5 + 3 unequal charges on the sphere S² with the Yukawa repulsion exp(−2r)/r

8 classical particles lie on the unit sphere in ℝ³: 5 of kind A with charge q = 1 and 3 of kind B with charge q = 2. A pair at chord distance r has the energy qq′ times exp(−2r)/r. Enclose the lowest total energy E₀.

Bounds are rounded outwards (lower ones down, upper ones up). Unless stated otherwise, gaps come from the printed bounds.

Write exp(−2r)/r as f(t), with t = x·y = 1 − r²/2. The zonal polynomials of S² are P₁ = t, P₂ = (3t² − 1)/2, P₃ = (5t³ − 3t)/2, P₄ = (35t⁴ − 30t² + 3)/8, … By the addition theorem, Σ_ij z_i z_j P_k(t_ij) ≥ 0 for any weights z.

First take z = q. Then any h = Σ c_k P_k ≤ f with c₁, c₂, … ≥ 0 gives E₀ ≥ [121c₀ − 17h(1)]/2, as Σq = 11 and Σq² = 17. That is the Delsarte–Yudin problem for M = 121/17 ≈ 7.118 equal particles. If their low multipoles vanished, a particle's partners would have Σ t^j = M⟨t^j⟩ − 1, with the uniform average ⟨t^j⟩, that is −1, 1.3725, −1, 0.4235, … The best h of degree m touches f at the nodes t of their Gauss or Radau rule, with weights w, and proves 8.5 Σ w f. The table uses the unrounded t and w.
m | t (w) | f(t) | lower bound
1 | −0.163 (6.12) | 0.03102 | 1.613
2 | −1 (1.35), 0.073 (4.77) | 0.009158, 0.04820 | 2.059
3 | −0.792 (2.04), 0.151 (4.08) | 0.01197, 0.05663 | 2.170

A single h touches f at the same t for all pairs, whatever their charges. Instead give pairs of the kinds a and b their own h_ab = c_ab + Σ G_k[a, b] P_k ≤ f. If the matrices G_k are positive semidefinite, each multipole term T_k = ½ Σ_ij q_i q_j G_k[a_i, a_j] P_k(t_ij) is nonnegative, and E is a constant plus Σ_pairs qq′(f − h_ab) + Σ T_k. A certificate of degree 3, checked in interval arithmetic, is
h_AA = 0.086904 + 0.15136 P₁ + 0.1051 P₂ + 0.04112 P₃
h_AB = 0.075764 + 0.11803 P₁ + 0.0698 P₂ + 0.02042 P₃
h_BB = 0.064881 + 0.09204 P₁ + 0.04636 P₂ + 0.01015 P₃
The G_k pass an exact positivity test, with determinants 9.4×10⁻⁸, 4.0×10⁻⁷, 3.9×10⁻⁷. The constant is qq′c_ab for each pair, less ½q² Σ_k G_k[a, a] for each particle:
E₀ ≥ 10 × 0.086904 + 30 × 0.075764 + 12 × 0.064881 − 2.5 × 0.29758 − 6 × 0.14855 = 2.285282.

Semidefinite programs give the best certificates. The middle columns are the dual optimum's nearest shell with at least 0.05 partners, as t (partners), and are uncertified.
degree | A around A | A around B | B around B | lower bound | seconds
1 | −0.062 (4) | −0.156 (5) | −0.256 (2) | 1.632 | 0.09
2 | 0.227 (3.5) | 0.083 (3.37) | −0.08 (2) | 2.114 | 0.1
3 | 0.385 (2.11) | 0.173 (3.5) | −0.064 (1.38) | 2.2853 | 0.2
4 | 0.383 (2.16) | 0.174 (3.43) | −0.06 (1.43) | 2.2853 | 0.2
7 | 0.383 (2.16) | 0.174 (3.43) | −0.06 (1.43) | 2.2853 | 0.3
14 | 0.383 (2.16) | 0.174 (3.43) | −0.06 (1.43) | 2.2853 | 0.5

The best of 800 numerical descents (point group Cs) has its nearest pairs in these ranges (up to four in a row).
pairs | t (partners) | energy of all such pairs
A around A | 0.43 to 0.42 (0.8), 0.34 to 0.32 (1.2), −0.56 (0.8), −0.73 to −0.78 (1.2) | 0.54614
A around B | 0.29 (0.67), 0.22 to 0.15 (2.33), −0.04 (0.67), −0.73 (0.67) | 1.44769
B around B | −0.12 (1.33), −0.85 (0.67) | 0.31438
So 2.2853 ≤ E₀ ≤ 2.3083. Relative to the upper bound, the gap is 6.0% with a single h of degree 3, and with matrices 29% at degree 1, 8.4% at 2, 1.0% at 3, 1.0% at 4, 1.0% at 7 and 1.0% at 14.

From unrounded values, the last gap comes from f − h on AB pairs (53%), f − h on AA pairs (23%), T₂ (14%), T₃ (6%) and other terms, each no larger (4% in all). In the degree-14 certificate, the top eigenvectors of G₁, G₂, …, times the charges, weight a B 1.56, 1.33, 0.98 times as much as an A, against the charge ratio 2.